Casimir bounds for Cr₁₂ as a truncated tetrahedron

All 12 sites are Cr³⁺ (s = 3/2). H = Σ J Sᵢ·Sⱼ over 18 bonds (model values, cm⁻¹):
J = 8 on the path 1–2–…–12, 1–11, 1–12, 2–4, 3–9, 5–7, 6–12, 8–10
Bound E₀, the lowest of its 1.7×10⁷ energies, by splitting H into solvable pieces.

Bounds are rounded outwards (lower ones down, upper ones up). Gaps, the slack and its shares come from the printed numbers.

If H is a sum of pieces, E₀ is at least the sum of their lowest eigenvalues. S(A) sums the spins on the sites A, so S(A)² = Σ s(s+1) + 2Σ Sᵢ·Sⱼ. Two such spins of sizes a and b, coupled to c (written a ⊗ b → c), have S(A)·S(B) = [c(c+1) − a(a+1) − b(b+1)]/2. Images are under the 24 symmetries generated by (1 2)(3 11)(4 12)(5 6)(9 10), (3 4)(5 9)(6 10)(7 8)(11 12) and (1 9 5)(2 3 4)(6 11 8)(7 12 10).

Minimizing each bond, E₀ ≥ −18×8×(3/2)×(3/2 + 1) = −540. That would need S₁·S(2,11,12) = −3×3.75 = −11.25, below its minimum −8.25.

A star is a site with some of its neighbours. A linear program shares the couplings among stars:
  4 S₁·S(2,11,12) ≥ −4×(3/2)×(9/2 + 1) = −33 [12 images]
Pairs in several pieces get their full J: 2×4 = 8 on 1–2, 1–11 (and pairs equivalent by symmetry). So E₀ ≥ −12×33 = −396. No weights do better: ⟨Sᵢ·Sⱼ⟩ = −3.75 on 1–2, 3–9, 4–5, 6–12, 7–8, 10–11; −2.25 on 1–11, 1–12, 2–3, 2–4, 3–4, 5–6, 5–7, 6–7, 8–9, 8–10, 9–10, 11–12 obeys all such inequalities at this energy. But it makes S(1,11,12)² = 11.25 + 2×(−3×2.25) = −2.25, below its minimum 0.75.

Adding triangles:
  4 S(1,11,12)² ≥ 4×(1/2)×(3/2) = 3; likewise S(2,3,4)², S(5,6,7)² and S(8,9,10)²
  8 S₁·S₂ ≥ −8×(3/2)×(3/2 + 1) = −30; likewise S₃·S₉, S₄·S₅, S₆·S₁₂, S₇·S₈ and S₁₀·S₁₁
Subtract the squares' s(s+1) terms, 48×3.75 = 180. So E₀ ≥ 4×3 − 6×30 − 180 = −348.

S(A)², S(B)² and S(A)·S(B) commute, so mixed pieces are solvable too, bonded or not:
  −(216/209) S(1,2)·S(3,4,11,12) + (156/209) S(1,2)² + (48/209) S(3,4,11,12)² is least at 3 ⊗ 6 → 9: −(216/209)×18 + (156/209)×12 + (48/209)×42 = 0 [6 images]
  −(96/209) S(1,11,12)·S(2,3,4) + (40/209) S(1,11,12)² + (40/209) S(2,3,4)² is least at 9/2 ⊗ 9/2 → 9: −(96/209)×(81/4) + (40/209)×(99/4) + (40/209)×(99/4) = 36/209 [6 images]
  (728/209) S₁·S(2,11,12) + (156/209) S(2,11,12)² is least at 3/2 ⊗ 7/2 → 2: (728/209)×(−27/4) + (156/209)×(63/4) = −2457/209 [12 images]
Pairs in several pieces get their full J: 2×728/209 + 312/209 − 96/209 = 8 on 1–2; 312/209 − 96/209 − 216/209 = 0 on 1–3; 96/209 − 96/209 = 0 on 1–5, 1–7; 2×728/209 + 312/209 + 96/209 + 3×80/209 − 2×216/209 = 8 on 1–11 (and pairs equivalent by symmetry). Subtract the squares' s(s+1) terms, (10080/209)×(15/4) = 37800/209. So E₀ ≥ 6×36/209 − 12×2457/209 − 37800/209 = −67068/209.

Any state's mean energy bounds E₀ from above. A collinear state with 2, 3, 5, 6, 8, 11 down frustrates 1–12, 2–3, 5–6, 9–10 and gives −14×18 + 4×18 = −180. In a coupled state Sᵢ acts as gᵢS(A) (projection theorem), with g = 1 at first. Joining A to B adds the energy K times the product S(A)·S(B), where K = Σ J gᵢgⱼ over the bonds between them:
  Align S(2,5) to 3: g = 1/2.
  Align S(8,11) to 3: g = 1/2.
  S(8,11) with S₁₀, 3 ⊗ 3/2 → 3/2: product (3.75 − 12 − 3.75)/2 = −6, K = 2×8×(1/2) = 8, energy −48; g scales by (12 − 6)/3.75 = 8/5 and −3/5.
  S₆ with S(8,10,11), 3/2 ⊗ 3/2 → 3: product (12 − 3.75 − 3.75)/2 = 2.25, K = 0, energy 0; g scales by 1/2 and 1/2.
  S(6,8,10,11) with S₇, 3 ⊗ 3/2 → 3/2: product (3.75 − 12 − 3.75)/2 = −6, K = 8×(1/2) + 8×(2/5) = 7.2, energy −43.2; g scales by (12 − 6)/3.75 = 8/5 and −3/5.
  S₁ with S(6,7,8,10,11), 3/2 ⊗ 3/2 → 3: product (12 − 3.75 − 3.75)/2 = 2.25, K = 8×(16/25) = 5.12, energy 11.52; g scales by 1/2 and 1/2.
  S(1,6,7,8,10,11) with S₁₂, 3 ⊗ 3/2 → 3/2: product (3.75 − 12 − 3.75)/2 = −6, K = 8×(1/2) + 8×(2/5) + 8×(8/25) = 9.76, energy −58.56; g scales by (12 − 6)/3.75 = 8/5 and −3/5.
  S(1,6,7,8,10,11,12) with S₄, 3/2 ⊗ 3/2 → 3: product (12 − 3.75 − 3.75)/2 = 2.25, K = 0, energy 0; g scales by 1/2 and 1/2.
  S(1,4,6,7,8,10,11,12) with S(2,5), 3 ⊗ 3 → 0: product (0 − 12 − 12)/2 = −12, K = 8×(2/5)×(1/2) + 2×8×(1/2)×(1/2) + 8×(8/25)×(1/2) + 8×(−6/25)×(1/2) = 5.92, energy −71.04.
  S₃ with S₉, 3/2 ⊗ 3/2 → 0: product (0 − 3.75 − 3.75)/2 = −3.75, K = 8, energy −30.
So E₀ ≤ −48 − 43.2 + 11.52 − 58.56 − 71.04 − 30 = −239.28, with S = 0.

method | certified E₀ | relative gap to −277.09
18 bonds | ≥ −540.00 | 95%
+ 48 stars | ≥ −396.00 | 43%
+ 4 triangles | ≥ −348.00 | 26%
24 pieces as above | ≥ −320.90 | 16%
best mixed pieces found on pairs, ≤ 6 connected sites, stars or bicliques (<0.1 s) | ≥ −320.81 | 16%
SDP, ⟨O†O⟩ ≥ 0 for O linear in the spins (5 moments, <0.1 s) | ≥ −360.01 | 30%
SDP, O quadratic (117 moments, 0.1 s) | ≥ −288.07 | 4.0%
collinear | ≤ −180.00 | 35%
coupled | ≤ −239.28 | 14%
matrix-product state (80 multiplets kept, S = 0, 2 s) | ≤ −277.09 | 0

Uncertified ⟨Sᵢ·Sⱼ⟩, averaged over images, in the matrix-product state (coupled state in brackets): −2.99 (−2.83) on 1–2, −1.39 (−1.08) on 1–11. The last split's slack, −277.09 + 320.9 = 43.81, divides among its pieces by how far their means in that state (from unrounded correlations) exceed their minima:
piece | mean | minimum | share with images
−(216/209) S(1,2)·S(3,4,11,12) + (156/209) S(1,2)² + (48/209) S(3,4,11,12)² | 3.88 | 0 | 53%
(728/209) S₁·S(2,11,12) + (156/209) S(2,11,12)² | −10.73 | −2457/209 | 28%
−(96/209) S(1,11,12)·S(2,3,4) + (40/209) S(1,11,12)² + (40/209) S(2,3,4)² | 1.55 | 36/209 | 19%